Bounds on the pair-binding energy of a seven-site cluster with 10 bonds in the attractive Hubbard model

The seven sites have one orbital each, and the 10 bonds are 1–2–3–4–5, 1–5, 1–6, 1–7, 2–6, 3–6 and 3–7. The Hamiltonian is H = −t Σ hᵢⱼ + U Σ nᵢ↑nᵢ↓, where hᵢⱼ = Σσ (c†ᵢσ cⱼσ + h.c.) hops along a bond. Here t = −1 and U = −8, so energies are in units of |t|.

E(N) is the lowest energy of this finite lattice model with N electrons and any spin. We bound Δ = E(6) + E(4) − 2E(5).

Bounds are rounded outwards (lower ones down, upper ones up). Differences and percentages come from the printed numbers.

The one-electron levels are −2.3465, −1.6180, −1, 0.2778, 0.6180, 1 and 3.0687, so five free electrons leave an open shell, with one in the orbital at −1. Site by site, the frontier orbital is (0, 0.71, 0, 0, 0, −0.71, 0) at −1.

energy | N = 4 | N = 5 | N = 6 | second difference
free electrons | −7.9290 | −8.9290 | −9.9290 | 0.0000
least interaction energy | −16 | −16 | −24 | −8
best determinant found (upper bounds) | −17.818 | −19.376 | −25.866 | −4.932
Lanczos vector (upper bounds) | −18.324 | −20.259 | −26.898 | −4.704

The Lanczos vectors have spins 0, 1/2 and 0. To prove Δ < 0, a lower bound on E(5) must exceed the mean of its neighbours' upper bounds, −22.611. For each N we minimize ⟨H⟩ over moments for which ⟨A†B⟩ is a positive semidefinite matrix and ⟨A†(Σnᵢ − N)⟩ = 0, averaging over the four permutations of the sites that preserve H, and verify the dual solution in interval arithmetic. For N = 5 every multiplet has a member with total Sᶻ = ½, so that is fixed too. At odd N, operators that lead to an impossible sector are set to annihilate the state. Rung 0 draws A and B from 1, cᵢσ, nᵢ, nᵢ↑nᵢ↓, cᵢ↑cᵢ↓ and the spins Sᵢ, and each later rung adds a family, all together with adjoints, spin-rotated images and i ↔ j.

rung | added | most moments | seconds | E(4) ≥ | E(5) ≥ | E(6) ≥ | Δ ≥ | Δ ≤
0 | – | 133 | 0.1 | −23.929 | −24.929 | −33.929 | −17.340 | 4.636
1 | nᵢ↓cᵢ↑ on the 7 sites | 187 | 0.1 | −18.921 | −21.572 | −27.730 | −6.133 | −2.078
2 | c†ⱼ↓cᵢ↑cᵢ↓ on the 10 bonds | 416 | 0.3 | −18.772 | −21.343 | −27.531 | −5.785 | −2.536
3 | nᵢcⱼ↑ on the 10 bonds | 759 | 0.7 | −18.434 | −20.777 | −27.091 | −5.007 | −3.668
4 | c†ᵢσ cⱼσ′ and cᵢσ cⱼσ′ on the 10 bonds | 1032 | 1.2 | −18.433 | −20.765 | −27.089 | −5.004 | −3.692
5 | c†ₖ↓cᵢ↑cᵢ↓ on the 11 pairs i, k two bonds apart | 1451 | 3.0 | −18.380 | −20.693 | −27.023 | −4.885 | −3.836
6 | nᵢcₖ↑ on the 11 pairs i, k two bonds apart | 1656 | 5.7 | −18.360 | −20.621 | −26.988 | −4.830 | −3.980
7 | Sᶻᵢcⱼ↑ + S⁻ᵢcⱼ↓ on the 10 bonds | 2313 | 13 | −18.350 | −20.552 | −26.975 | −4.807 | −4.118

Rung 1 is the first to prove Δ < 0, so no chemical potential makes N = 5 the ground state. Moving one electron between two separate copies that hold 5 each lowers their total energy by 4.118 to 4.807. Rung 5 shows that the determinants' −4.932 is too low. The last brackets on the three energies are 0.026, 0.293 and 0.077 wide, which makes that on Δ 0.689 wide, or 15% of the trial states' |Δ|.

Rung 7 gives these bounds when it is told less about the sector. With only the mean number fixed, it admits an equal mixture of 4 and 6 electrons, so no list of operators could prove Δ < 0.

rung 7 with | E(4) ≥ | E(5) ≥ | E(6) ≥ | Δ ≥ | Δ ≤
no condition on Sᶻ | −18.350 | −22.688 | −26.975 | −4.807 | 0.154
only ⟨Σnᵢ⟩ = N | −18.353 | −22.701 | −26.976 | −4.811 | 0.180

These are some of the last rung's uncertified moments, with the symmetry-averaged trial states' in brackets.

moment | N = 4 | N = 5 | N = 6
⟨n₁⟩ | 1.067 (1.108) | 0.839 (0.846) | 0.977 (0.989)
⟨n₂⟩ | 0.377 (0.353) | 0.908 (1.258) | 1.134 (1.159)
⟨n₄⟩ | 0.440 (0.428) | 0.616 (0.276) | 0.716 (0.702)
⟨n₇⟩ | 0.233 (0.222) | 0.273 (0.240) | 0.344 (0.301)
Σ⟨nᵢ↑nᵢ↓⟩ | 1.751 (1.754) | 1.835 (1.812) | 2.666 (2.667)

Around other electron numbers, rung 7 gives:

N | E(N) ≥ | E(N) ≤ | Δ ≥ | trial Δ | Δ ≤
2 | −9.366 | −9.365 | – | – | –
3 | −11.514 | −11.474 | −4.768 | −4.741 | −4.661
4 | −18.350 | −18.324 | 4.582 | 4.915 | 4.967
5 | −20.552 | −20.259 | −4.807 | −4.704 | −4.118
6 | −26.975 | −26.898 | 4.292 | 4.934 | 5.088
7 | −28.952 | −28.603 | −4.791 | −4.646 | −3.948
8 | −35.022 | −34.954 | 4.229 | 4.854 | 4.990
9 | −36.727 | −36.451 | – | – | –